Electrons at fillings 1/9, 2/7 and 1/2 of graphene's N = 2 Landau level, above a metal gate

Spin-polarized electrons on the infinite plane are confined to graphene's N = 2 Landau level, with ν particles per flux quantum. Lengths are in magnetic lengths ℓ, and energies in e²/ℓ. A metal plane at distance 1.5 gives each charge an opposite image. The pair potential is v(r) = 1/r − 1/√(r² + 9), with transform v̂(k) = 2π(1 − exp(−3k))/k. The level's form factor is F = 1 − (3/4)x + (1/16)x², with x = k². We bound ε, the least interaction energy per particle less the uniform mean field, in this projected model.

Bounds are rounded outwards: lower ones and their terms down, and upper ones (the trial states' energies) up. Gaps and percentages come from the printed numbers.

The guiding centres Rⱼ have a structure factor s = ⟨|Σⱼ exp(ik·Rⱼ)|²⟩/N ≥ 0, averaged over angles and without the mean density's peak. Write x = k² and [f] = ∫s f exp(−x/2) dx. A particle has on average aₘ = 2ν − 2(−1)ᵐ + [Lₘ] ≥ 0 partners of relative angular momentum m, with Laguerre's Lₘ(x). The statistics make aₘ = 0 for even m. With U = (1 − (3/4)x + (1/16)x²)² v̂/(4π), ε = ε₀ + [U]/2, where ε₀ = −½∫U exp(−x/2) dx = −0.227734, rounded down. Since s ≥ 0, any W ≤ U has [W] ≤ [U]. A certificate is a W whose moment the constraints bound from below. Interval arithmetic proves each inequality for all x > 0.

Those are the pair constraints. For three-fermion operators O, ⟨O†O + OO†⟩ ≥ 0 gives matrix conditions on the same unknowns. T2 is for a pair with odd m and a hole with angular momentum j about it, up to some m + j. Its diagonal is aₘ/4 + [ψ] ≥ 1, where ψ = 2(i!/(i + l)!) xˡ Lᵢ⁽ˡ⁾(x)² exp(−x/2), i = min(m, j) and l = |m − j|. T1 is for three particles, up to some total angular momentum, and starts with 3a₁ + a₃ ≥ 16 − 16/(3ν).

ν = 1/9.
W = 0.2024L₀ + 0.0933L₁ + 0.1116L₂ + 0.0864L₃ + 0.05L₄ + 0.0201L₅ + 0.008L₆ + 0.0029L₇ = 0.5747 − 0.9445x + 1.0527x²/2 − 0.7489x³/6 + 0.372x⁴/24 − 0.129x⁵/120 + 0.0283x⁶/720 − 0.0029x⁷/5040 ≤ U

x | 0.5 | 1 | 2 | 3.9 | 7 | 9.5 | 15
U | 0.2554 | 0.0464 | 0.0218 | 0.2397 | 0.2664 | 0.0381 | 1.876
W | 0.2194 | 0.0462 | 0.0086 | 0.2393 | 0.2406 | 0.0324 | 1.342

So [W] = 0.3386 − 1.1494ν + 0.0933a₁ + 0.0864a₃ + 0.0201a₅ + 0.0029a₇, and ε ≥ −0.227734 + 0.105444 = −0.122290.

ν = 2/7.
W = 0.0709L₀ + 0.046L₂ + 0.0411L₃ + 0.0212L₄ + 0.0031L₅ = 0.1823 − 0.3156x + 0.3275x²/2 − 0.1569x³/6 + 0.0367x⁴/24 − 0.0031x⁵/120 ≤ U

x | 0.5 | 1 | 1.8 | 4 | 6.7 | 10 | 15.6
U | 0.2554 | 0.0464 | 0.0080 | 0.2494 | 0.2871 | 0.0099 | 2.575
W | 0.0623 | 0.0058 | 0.0078 | 0.2313 | 0.2862 | −0.0404 | 2.529

So [W] = 0.1878 − 0.3646ν + 0.0411a₃ + 0.0031a₅, and ε ≥ −0.22774 + 0.04181 = −0.18593.

ν = 1/2. Use T2 for m = 1 and j = 1, with ψ = 2(1 − x)² exp(−x/2). The optimum with pair constraints alone violates it, with a₁/4 + [ψ] = 0.876.
W = 0.1033L₀ + 0.107325L₁ + 0.0636L₂ + 0.0303L₃ + 0.0125L₄ − 0.0003L₆ + 0.1293ψ = 0.316725 − 0.373625x + 0.225x²/2 − 0.0743x³/6 + 0.008x⁴/24 + 0.0018x⁵/120 − 0.0003x⁶/720 + 0.1293ψ ≤ U

x | 0.5 | 1 | 1.4 | 2.6 | 4 | 7 | 9.9 | 15
U | 0.2554 | 0.0464 | 0.0022 | 0.0856 | 0.2494 | 0.2664 | 0.0142 | 1.876
W | 0.2069 | 0.0436 | 0.0021 | 0.0855 | 0.2437 | 0.2509 | 0.0097 | 1.779

So [W] ≥ 0.02885 + 0.0053a₃ + 0.1293(a₁/4 + [ψ] − 1) + 0.025(3a₁ + a₃ − 16/3), and ε ≥ −0.22774 + 0.01442 = −0.21332.

Upper bounds come from Hartree–Fock states. Uniform occupation gives νε₀, and each density wave adds its direct energy less its exchange. Each crystal starts as named and is iterated towards self-consistency, which changes its pattern where marked. One crystal that converged poorly is left out.

State | ν = 1/9 | ν = 2/7 | ν = 1/2
uniform occupation | −0.02530 | −0.0650 | −0.1138
stripes | −0.08996 (period 6.1) | −0.1428 (period 5.4) | −0.1764 (period 5.6)
triangular Wigner crystal | −0.11106 | −0.1455 | −0.1504
triangular crystal of 2-particle bubbles | −0.10222 (relaxed to a honeycomb) | −0.1536 | −0.1718
triangular crystal of 3-particle bubbles | – | −0.1169 | −0.1731
triangular crystal of 4-particle bubbles | – | – | −0.1656

Optimized lower bounds follow, first from the pair constraints up to a given m, and last with one group of them left out.

Constraints | ν = 1/9 | ν = 2/7 | ν = 1/2 | Time
s ≥ 0 alone | −0.22774 | −0.2278 | −0.2278 | –
m ≤ 1 | −0.22774 | −0.2278 | −0.2278 | 0.04 s
m ≤ 3 | −0.19467 | −0.2127 | −0.2265 | 0.06 s
m ≤ 5 | −0.13464 | −0.1857 | −0.2212 | 0.09 s
m ≤ 7 | −0.12171 | −0.1857 | −0.2191 | 0.06 s
m ≤ 11 | −0.11531 | −0.1853 | −0.2190 | 0.08 s
m ≤ 15 | −0.11463 | −0.1850 | −0.2189 | 0.2 s
m ≤ 19 | −0.11462 | −0.1848 | −0.2189 | 0.1 s
pairs and T1 to 15 | −0.11462 | −0.1848 | −0.2036 | 0.3 s
pairs and T2 to 4 | −0.11462 | −0.1848 | −0.2128 | 0.2 s
pairs and T2 to 10 | −0.11462 | −0.1817 | −0.2018 | 0.4 s
pairs and T1 to 15 and T2 to 16 | −0.11459 | −0.1768 | −0.1987 | 1.5 s
m ≤ 19 without the statistics' zeros | −0.11463 | −0.1853 | −0.2202 | –
m ≤ 19 without aₘ ≥ 0 | −0.22515 | −0.2257 | −0.2263 | –

With gaps relative to the best trial state's gain over uniform occupation:
At ν = 1/9, −0.11459 ≤ ε ≤ −0.11106 (4.1%); T1 and T2 close 0.84% of the gap that pairs leave.
At ν = 2/7, −0.1768 ≤ ε ≤ −0.1536 (26%); T1 and T2 close 26% of the gap that pairs leave.
At ν = 1/2, −0.1987 ≤ ε ≤ −0.1764 (36%); T1 and T2 close 48% of the gap that pairs leave.

The first amplitudes at the relaxations' optima are uncertified, and 0 means under 0.0005.

m | 1 | 3 | 5 | 7
pseudopotential Vₘ | 0.172 | 0.146 | 0.0659 | 0.0375
ν = 1/9: aₘ with pair constraints | 0 | 0 | 0 | 0
with T1 and T2 | 0 | 0 | 0 | 0
in the best trial state | 0 | 0.0007 | 0.01 | 0.06
ν = 2/7: aₘ with pair constraints | 0.42 | 0 | 0 | 5.54
with T1 and T2 | 0.51 | 0 | 1.26 | 1.54
in the best trial state | 1.01 | 0.14 | 0.59 | 1.18
ν = 1/2: aₘ with pair constraints | 1.83 | 0 | 2.97 | 3.82
with T1 and T2 | 1.66 | 0.75 | 2.96 | 1.82
in the best trial state | 1.77 | 1.32 | 1.85 | 2.26